Barta's bound for the XY model on a polyhedron of 14 quadrilaterals

For 16 spins 1/2, H = Σ (SᵢˣSⱼˣ + SᵢʸSⱼʸ) over 28 bonds: the path 1–2–…–16, 1–6, 1–8, 2–5, 3–8, 4–15, 5–12, 5–14, 7–12, 8–15, 9–12, 10–15, 11–16, 13–16. Bound the lowest energy E with total Sᶻ = 0, and the step from E to the lowest energy with Sᶻ = 1.

Bounds are rounded outwards (lower ones down, upper ones up) unless marked “about”. Errors and the step's range come from the printed bounds.

Rotating the sublattice {1,3,5,7,9,11,13,15} by π about z (Marshall) makes every exchange element −1/2, so E ≥ min Hψ/ψ for any ψ > 0 on the 12,870 configurations with 8 spins down. If a counts antiparallel bonds, ψ = 1 has Hψ/ψ = −0.5a. As a is at most 28 and averages 28×2×8×8/(16×15) = 224/15, −14 ≤ E ≤ −7.466.

Take ψ = tᵃ with t = 1.13. Exchanging an antiparallel bond's spins adds −½t^(the change in a) to the diagonal energy. The worst configuration at each a:
a | configurations | down spins of the worst | Hψ/ψ
28 | 2 | {1,3,5,7,9,11,13,15} | −½(10t⁻⁴ + 16t⁻⁶ + 2t⁻⁸) ≥ −7.286
24 | 20 | {1,3,5,6,9,11,13,15} | −½(t⁴ + 2t⁻² + 16t⁻⁴ + 5t⁻⁶) ≥ −7.706
22 | 122 | {2,4,6,8,9,11,13,15} | −½(4 + 12t⁻² + 6t⁻⁴) ≥ −8.539
20 | 396 | {3,5,6,8,10,12,13,15} | −½(8 + 12t⁻²) ≥ −8.699
18 | 1868 | {1,2,4,7,10,12,13,15} | −½(18) ≥ −9.000
16 | 3744 | {1,3,4,6,10,11,12,13} | −½(6t² + 10) ≥ −8.831
14 | 4036 | {1,2,4,5,9,10,12,13} | −½(2t⁴ + 8t² + 4) ≥ −8.739
12 | 2142 | {2,3,4,5,7,10,11,12} | −½(6t⁴ + 4t² + 2) ≥ −8.446
10 | 500 | {2,3,4,5,9,10,11,12} | −½(10t⁴) ≥ −8.153
8 | 38 | {1,2,5,6,7,12,13,14} | −½(2t⁶ + 6t⁴) ≥ −6.974
6 | 2 | {1…8} | −½(6t⁴) ≥ −4.892
So E ≥ −9.000.

For comparison, a star of d bonds with Sᶻ = m has its lowest level at −Δ/4 − ½√((d+1)²/4 + (Δ² − 1)m²) if |m| ≤ (d − 1)/2, where Δ = 0 is the zz coupling. Its polarized states, at Δd/4, lie higher. H is the sum of the stars of 3 and 5 bonds around {1,3,5,7,9,11,13,15}, with the minima −4/4 and −6/4, so E ≥ −6×1 − 2×1.5 = −9.

The eigenvector certifies −7.96991 ≤ E ≤ −7.96990. Barta's and Rayleigh's bounds, each optimized, with parameters counted after symmetry and errors relative to that upper end:
  tᵃ (1 parameter): −9.000 (13%) and −7.874 (1.2%)
  a factor per bond (8 parameters): −8.738 (9.6%) and −7.902 (0.85%)
  + pairs at distance 2 (21 parameters, 0.2 s): −8.295 (4.1%) and −7.958 (0.15%)
  + all pairs (32 parameters, 0.3 s): −8.167 (2.5%) and −7.9659 (0.050%)
Rayleigh's best t is about 1.136, and at its unrounded value Barta's bound is about −9.001.

With 7 spins down, such functions give [−8.028, −7.8346]. So by them alone the step lies between −8.028 + 7.9659 = −0.0621 and −7.8346 + 8.167 = 0.3324, which doesn't even show its sign. That sector's eigenvector certifies [−7.83786, −7.83785], and the two eigenvectors narrow the difference to [0.13204, 0.13206].